Critical couplings of the tail 1/r⁸ + 4/r¹⁰ outside a hard core in two dimensions, from Birman–Schwinger traces

In the continuum in two dimensions, H = −∇² − g v(r) (ħ = 1, mass ½), with v(r) = 1/r⁸ + 4/r¹⁰ outside a hard core at r = 1, where the wavefunction vanishes. Bound states with |m| = 1 appear at couplings g₁ < g₂ < …. Bound the first two from the sums Tₙ = Σⱼ gⱼ⁻ⁿ, then repeat for |m| = 2 and for |m| = 3.

Bounds are rounded outwards (lower ones down, upper ones up). Percentages come from the printed numbers.

At zero energy the decaying radial function is f/r, with f″ − f′/r = −g v f and f(∞) = 1. It fits the core when the Jost function D(g) = f(1) vanishes. In f = Σ(−g)ⁿfₙ, with f₀ = 1, the step from v fₙ to fₙ₊₁ turns r^(−p) into r^(2−p)/((p − 2)p). With D = Σ(−g)ⁿdₙ:

v f₀ = 1/r⁸ + 4/r¹⁰
f₁ = 1/(48r⁶) + 1/(20r⁸)
d₁ = 1/48 + 1/20 = 17/240 ≈ 0.07083333
v f₁ = 1/(48r¹⁴) + 2/(15r¹⁶) + 1/(5r¹⁸)
f₂ = 1/(8064r¹²) + 1/(1680r¹⁴) + 1/(1440r¹⁶)
d₂ = 1/8064 + 1/1680 + 1/1440 = 19/13440 ≈ 0.001413690
v f₂ = 1/(8064r²⁰) + 11/(10080r²²) + 31/(10080r²⁴) + 1/(360r²⁶)
f₃ = 1/(2903040r¹⁸) + 1/(403200r²⁰) + 31/(5322240r²²) + 1/(224640r²⁴)
d₃ = 1/2903040 + 1/403200 + 31/5322240 + 1/224640 = 27193/2075673600 ≈ 0.00001310081
d₄ ≈ 6.986819×10⁻⁸, d₅ ≈ 2.418494×10⁻¹⁰, d₆ ≈ 5.869363×10⁻¹³

Decimals are shown rounded, and later steps use unrounded values. D is the determinant Π(1 − g/gⱼ) of a positive kernel, so T₁ = d₁, T₂ = d₁T₁ − 2d₂, and so on by Newton's identities:

T₂ = 289/57600 − 19/6720 = 883/403200 ≈ 0.002189980
T₃ = 15011/96768000 − 323/3225600 + 27193/691891200 = 434921/4612608000 ≈ 0.00009428961
T₄ ≈ 6.678847×10⁻⁶ − 3.095954×10⁻⁶ + 9.279739×10⁻⁷ − 2.794728×10⁻⁷ ≈ 4.231394×10⁻⁶
T₅ ≈ 1.913782×10⁻⁷, T₆ ≈ 8.669943×10⁻⁹

Positivity means Tₙ^(−1/n) < g₁ < Tₙ₋₁/Tₙ. By Bonferroni's inequalities, the first zero of D cut off at order n is a lower bound for odd n and an upper one for even n. A validated node count gives 22.063464 < g₁ < 22.063465, and brackets give each printed bound's relative error, from the middle of that interval.

n | Tₙ^(−1/n) | Tₙ₋₁/Tₙ | zero at order n
1 | 14.1 (36%) | none | 14.1 (36%)
2 | 21.36 (3.2%) | 32.4 (47%) | none
3 | 21.970 (0.42%) | 23.3 (5.6%) | 21.51 (2.5%)
4 | 22.048 (0.070%) | 22.29 (1.0%) | 22.113 (0.22%)
5 | 22.0608 (0.012%) | 22.111 (0.22%) | 22.0608 (0.012%)
6 | 22.06296 (0.0023%) | 22.074 (0.048%) | 22.06357 (0.00048%)

Four traces also define a 2×2 Ritz problem, (T₁ − gT₂)(T₃ − gT₄) = (T₂ − gT₃)², or g² − 247.8640g + 5005.684 = 0. Its roots G₁ ≈ 22.1801 and G₂ ≈ 225.684 give g₁ ≤ 22.19, 1.8 times closer than T₃/T₄, and g₂ ≤ 226. Taking G₂⁻⁴ ≈ 3.85×10⁻¹⁰ out of T₄ raises that trace's bound from 22.04850 to g₁ ≥ 22.04900, which removes 3.3% of its error. Taking G₁⁻² ≈ 0.0020327 out of T₂ gives g₂ ≥ 79.7, which is 18% below the node count's g₂ ≈ 97.546.

For |m| = 2, the divisor is (p − 2)(p + 2):
v f₀ = 1/r⁸ + 4/r¹⁰
f₁ = 1/(60r⁶) + 1/(24r⁸)
d₁ = 1/60 + 1/24 = 7/120 ≈ 0.05833333
v f₁ = 1/(60r¹⁴) + 13/(120r¹⁶) + 1/(6r¹⁸)
f₂ = 1/(11520r¹²) + 13/(30240r¹⁴) + 1/(1920r¹⁶)
d₂ = 1/11520 + 13/30240 + 1/1920 = 251/241920 ≈ 0.001037533
v f₂ = 1/(11520r²⁰) + 47/(60480r²²) + 271/(120960r²⁴) + 1/(480r²⁶)
f₃ = 1/(4561920r¹⁸) + 47/(29030400r²⁰) + 271/(69189120r²²) + 1/(322560r²⁴)
d₃ = 1/4561920 + 47/29030400 + 271/69189120 + 1/322560 = 36761/4151347200 ≈ 8.855198×10⁻⁶
d₄ ≈ 4.428903×10⁻⁸
T₂ = 49/14400 − 251/120960 = 803/604800 ≈ 0.001327712
T₃ = 803/10368000 − 251/4147200 + 36761/1383782400 = 150461/3459456000 ≈ 0.00004349268
T₄ ≈ 2.537073×10⁻⁶ − 1.377545×10⁻⁶ + 5.165532×10⁻⁷ − 1.771561×10⁻⁷ ≈ 1.498925×10⁻⁶
Then g² − 301.3532g + 7858.263 = 0, so 28.580 ≤ g₁ ≤ 28.84 and, from T₂, 89 ≤ g₂ ≤ 273.

For |m| = 3, the divisor is (p − 2)(p + 4):
v f₀ = 1/r⁸ + 4/r¹⁰
f₁ = 1/(72r⁶) + 1/(28r⁸)
d₁ = 1/72 + 1/28 = 25/504 ≈ 0.04960317
v f₁ = 1/(72r¹⁴) + 23/(252r¹⁶) + 1/(7r¹⁸)
f₂ = 1/(15552r¹²) + 23/(70560r¹⁴) + 1/(2464r¹⁶)
d₂ = 1/15552 + 23/70560 + 1/2464 = 33367/41912640 ≈ 0.0007961083
d₃ ≈ 6.300491×10⁻⁶, d₄ ≈ 2.968173×10⁻⁸
T₂ = 625/254016 − 33367/20956320 = 36391/41912640 ≈ 0.0008682584
T₃ = 181955/4224794112 − 166835/4224794112 + 570962011/30207277900800 ≈ 0.00002248034
T₄ ≈ 1.11509645×10⁻⁶ − 6.9122767×10⁻⁷ + 3.1252434×10⁻⁷ − 1.1872692×10⁻⁷ ≈ 6.176662×10⁻⁷
Then g² − 359.5278g + 11679.53 = 0, so 35.672 ≤ g₁ ≤ 36.12 and, from T₂, 99 ≤ g₂ ≤ 324.

In these two cases node counts give g₁ ≈ 28.612 and 35.730, and g₂ ≈ 111.76 and 126.50, so g₂/g₁ goes from 4.42 to 3.91 and 3.54. Bargmann's 1/T₁ now falls short of g₁ by 40% and 44%, and T₂^(−1/2) by 4.1% and 5.0%. Since 36.12 < 79.7, the first |m| = 3 level binds before the second |m| = 1 level.